A ground-state bootstrap for a spin-½ chain with XXZ and XX terms

Each site n ∈ ℤ has a spin ½, with Pauli matrices Xₙ, Yₙ, Zₙ, and

H = Σₙ [−XₙXₙ₊₁Zₙ₊₂ + XₙXₙ₊₁].

Without a trial state, bound ⟨ZₙZₙ₊₁⟩ and the energy per site, e, in every translation-invariant ground state.

Bounds are rounded outwards (lower ones down, upper ones up). Widths and percentages come from the printed bounds.

A ground state is stationary and no local operator A can lower its energy, so ⟨[H, A]⟩ = 0 and ⟨A†[H, A]⟩ ≥ 0. Here

[H, Xₙ] = 2i(−Xₙ₋₂Xₙ₋₁Yₙ),
[H, Yₙ] = 2i(Xₙ₋₁Zₙ + ZₙXₙ₊₁ + Xₙ₋₂Xₙ₋₁Xₙ − Xₙ₋₁ZₙZₙ₊₁ − ZₙXₙ₊₁Zₙ₊₂),
[H, Zₙ] = 2i(−Xₙ₋₁Yₙ − YₙXₙ₊₁ + Xₙ₋₁YₙZₙ₊₁ + YₙXₙ₊₁Zₙ₊₂).

A semidefinite program over locally translation-invariant density matrices on four spins gives only ⟨ZₙZₙ₊₁⟩ ≥ −1. Each line adds one equation, or the real part of one inequality, rescaled and with its strings translated to the origin. It was picked for its gain and brevity, from up to 12 violated ones tried at that step. Its value at the previous optimum and the program's new bound follow.
- A = 2Z₁ + 2iY₁X₂ + Z₁Z₂: ⟨3Z₁ − 7X₁X₂ + Z₁Z₂ − 3X₁X₃ + 7X₁X₂Z₃ + X₁Z₂X₃ + X₁X₂Y₃Y₄ − X₁Z₂X₃Z₄⟩ ≥ 4 (was −1.00), and now ⟨ZₙZₙ₊₁⟩ ≥ −0.805.
- A = Z₁Y₂X₃: ⟨Z₁Z₂ − Y₁Z₂Y₃ − Z₁Z₂Z₄ − X₁Y₂Y₃X₄⟩ = 0 (was −1.35), and now ⟨ZₙZₙ₊₁⟩ ≥ −0.715.
- A = Y₁X₂: ⟨Z₁ − Z₁Z₃ + X₁Z₂X₃ + X₁X₂X₃X₄⟩ = 0 (was −0.59), and now ⟨ZₙZₙ₊₁⟩ ≥ −0.628.
- A = X₁Y₂: ⟨Z₁ − Z₁Z₂ + X₁X₃ + X₁Z₂X₃ − X₁X₂Y₃Y₄ − X₁Z₂X₃Z₄⟩ = 0 (was 0.40), and now ⟨ZₙZₙ₊₁⟩ ≥ −0.614.

Starting afresh from e ≤ 1.225:
- A = Z₁ + iY₁X₂: ⟨Z₁ − 2X₁X₂ − X₁X₃ + 2X₁X₂Z₃⟩ ≥ 1 (was −3.62), and now e ≤ 0.155.
- A = X₂ + iY₁Z₂ − iZ₁Y₂: ⟨4X₁X₂ − 4X₁X₃ − 5X₁X₂Z₃ − 2X₁Z₂X₃ + 2X₁X₃Z₄⟩ ≤ 0 (was 3.88), and now e ≤ 0.004.
- A = Z₁X₂ − iZ₁Y₂: ⟨X₁X₂⟩ ≤ 0 (was 0.10), and now e ≤ 0.001.
The short conditions tried left ⟨ZₙZₙ₊₁⟩ ≤ 1 almost or wholly unchanged.

The state may be averaged over complex conjugation and over the Pauli strings that commute with H, which settles many equations. With the remaining ones that fit the window (for single strings A within it), and the inequalities of all A on k adjacent spins, the bounds are as follows. Widths are those of e, relative to the estimate |e| ≈ 1.20111 from the trial state below.

spins | k | equations | ⟨ZₙZₙ₊₁⟩ | e | width / |e| | time
3 | 1 | 0 | −1 to 1 | −1.334 to 0.001 | 111% | 0.07 s
4 | 2 | 3 | −0.597 to 1 | −1.225 to 0.001 | 102% | 0.1 s
5 | 3 | 14 | −0.258 to 0.492 | −1.202 to −0.810 | 33% | 0.7 s
6 | 3 | 61 | −0.199 to 0.434 | −1.201292 to −0.827 | 31% | 8 s

A matrix-product state of bond dimension 16 has ⟨ZₙZₙ₊₁⟩ = 0.0627 and proves e ≤ −1.20111. On six spins:

conditions | ⟨ZₙZₙ₊₁⟩
equations only | −0.519 to 1
equations, k = 1 | −0.519 to 1
equations, k = 2 | −0.442 to 1
equations, k = 3 | −0.199 to 0.434
e ≤ −1.20111 only | 0.039 to 0.083
equations, k = 3, e ≤ −1.20111 | 0.0578 to 0.0641

The interval from commutators, of width 0.633, is 14 times wider than the one from the trial energy, of width 0.044. On six spins positivity alone gives e ≥ −1.201412, and commutators raise that to −1.201292, closing about 40% of its gap to −1.20111. Without a trial state, the best bounds are −0.199 ≤ ⟨ZₙZₙ₊₁⟩ ≤ 0.434 and −1.201292 ≤ e ≤ −0.827. They come from the first table's row for six spins. The programs' certificates are not printed.